A quadrilateral in the magnetic field B = 5

The vertices are (0, 0), (4, 1), (1, 2) and (0, 1). Bound the lowest eigenvalue λ₁ of the continuum (−i∇ − A)², with curl A = B and hard walls.

Bounds, including that on |A|, are rounded outwards (lower ones down, upper ones up). Percentages come from the printed bounds.

The flux is 5×4/2π = 3.18 quanta. Take A = B(0.1x − 0.7y + 0.6, 0.3x − 0.1y − 0.4).

corner | A/B | squared
(0, 0) | (0.6, −0.4) | 0.52
(4, 1) | (0.3, 0.7) | 0.58
(1, 2) | (−0.7, −0.3) | 0.58
(0, 1) | (−0.1, −0.5) | 0.26

So |A| ≤ 0.762B, and by the triangle inequality no √λₙ moves faster than 0.762 per unit of B. If the bound so carried for level n exceeds Ritz value n − 1, Lehmann–Goerisch restores tight lower bounds below n. Each step thus spends at least one level. At B = 0, where Lehmann–Goerisch starts the chain from Liu's bound on a higher level, 6.5078 ≤ λ₁ ≤ 6.5079. Each row carries one bound to the next field, checks it against the Ritz value below it, and encloses λ₁ there.

at the old B | new B | carried bound | Ritz | λ₁
λ₂₃ ≥ 95.32 | 0.3 | (√95.32 − 0.2286)² ≥ 90.90 | λ₂₂ ≤ 88.29 | 6.512 to 6.513
λ₂₂ ≥ 87.52 | 0.35 | (√87.52 − 0.0381)² ≥ 86.80 | λ₂₁ ≤ 84.81 | 6.513 to 6.514
λ₂₀ ≥ 82.13 | 0.55 | (√82.13 − 0.1524)² ≥ 79.39 | λ₁₉ ≤ 78.09 | 6.522 to 6.523
λ₁₈ ≥ 75.74 | 0.95 | (√75.74 − 0.3048)² ≥ 70.52 | λ₁₇ ≤ 69.25 | 6.551 to 6.552
λ₁₆ ≥ 67.57 | 1.15 | (√67.57 − 0.1524)² ≥ 65.08 | λ₁₅ ≤ 64.32 | 6.571 to 6.572
λ₁₅ ≥ 63.77 | 1.4 | (√63.77 − 0.1905)² ≥ 60.76 | λ₁₄ ≤ 60.40 | 6.602 to 6.603
λ₁₄ ≥ 59.99 | 1.7 | (√59.99 − 0.2286)² ≥ 56.50 | λ₁₃ ≤ 55.80 | 6.647 to 6.648
λ₁₃ ≥ 55.53 | 1.8 | (√55.53 − 0.0762)² ≥ 54.40 | λ₁₂ ≤ 53.90 | 6.664 to 6.665
λ₁₂ ≥ 53.47 | 2.35 | (√53.47 − 0.4191)² ≥ 47.51 | λ₁₁ ≤ 46.98 | 6.773 to 6.774
λ₁₁ ≥ 46.84 | 2.45 | (√46.84 − 0.0762)² ≥ 45.80 | λ₁₀ ≤ 45.14 | 6.796 to 6.797
λ₁₀ ≥ 45.00 | 2.7 | (√45.00 − 0.1905)² ≥ 42.48 | λ₉ ≤ 42.02 | 6.858 to 6.859
λ₉ ≥ 41.88 | 3.2 | (√41.88 − 0.381)² ≥ 37.09 | λ₈ ≤ 36.62 | 6.998 to 6.999
λ₈ ≥ 36.54 | 3.45 | (√36.54 − 0.1905)² ≥ 34.27 | λ₇ ≤ 33.77 | 7.076 to 7.077
λ₇ ≥ 33.71 | 3.95 | (√33.71 − 0.381)² ≥ 29.43 | λ₆ ≤ 29.07 | 7.250 to 7.251
λ₆ ≥ 29.03 | 4.45 | (√29.03 − 0.381)² ≥ 25.06 | λ₅ ≤ 24.83 | 7.446 to 7.447
λ₅ ≥ 24.79 | 4.85 | (√24.79 − 0.3048)² ≥ 21.84 | λ₄ ≤ 21.70 | 7.617 to 7.619
λ₄ ≥ 21.63 | 5 | (√21.63 − 0.1143)² ≥ 20.57 | λ₃ ≤ 16.22 | 7.68578 to 7.68587

After 17 steps with 601 quintic functions (5.5 s), 7.68578 ≤ λ₁ ≤ 7.68587, a width of 0.0076% of the magnetic shift, which is about 7.68587 − 6.5078 = 1.17807. Also 11.61 ≤ λ₂ ≤ 11.62 and 16.21 ≤ λ₃ ≤ 16.22. The Landau bound λ₁ ≥ B reaches 65% of λ₁, and the diamagnetic bound, which is the field-free 6.5078, reaches 85%. Uncertified, the field-free state has the position covariance C ≈ [0.179, 0.0225; 0.0225, 0.0759], so its shift B² det C/tr C ≈ 1.28 in the best linear gauge is 1.09 times the true one.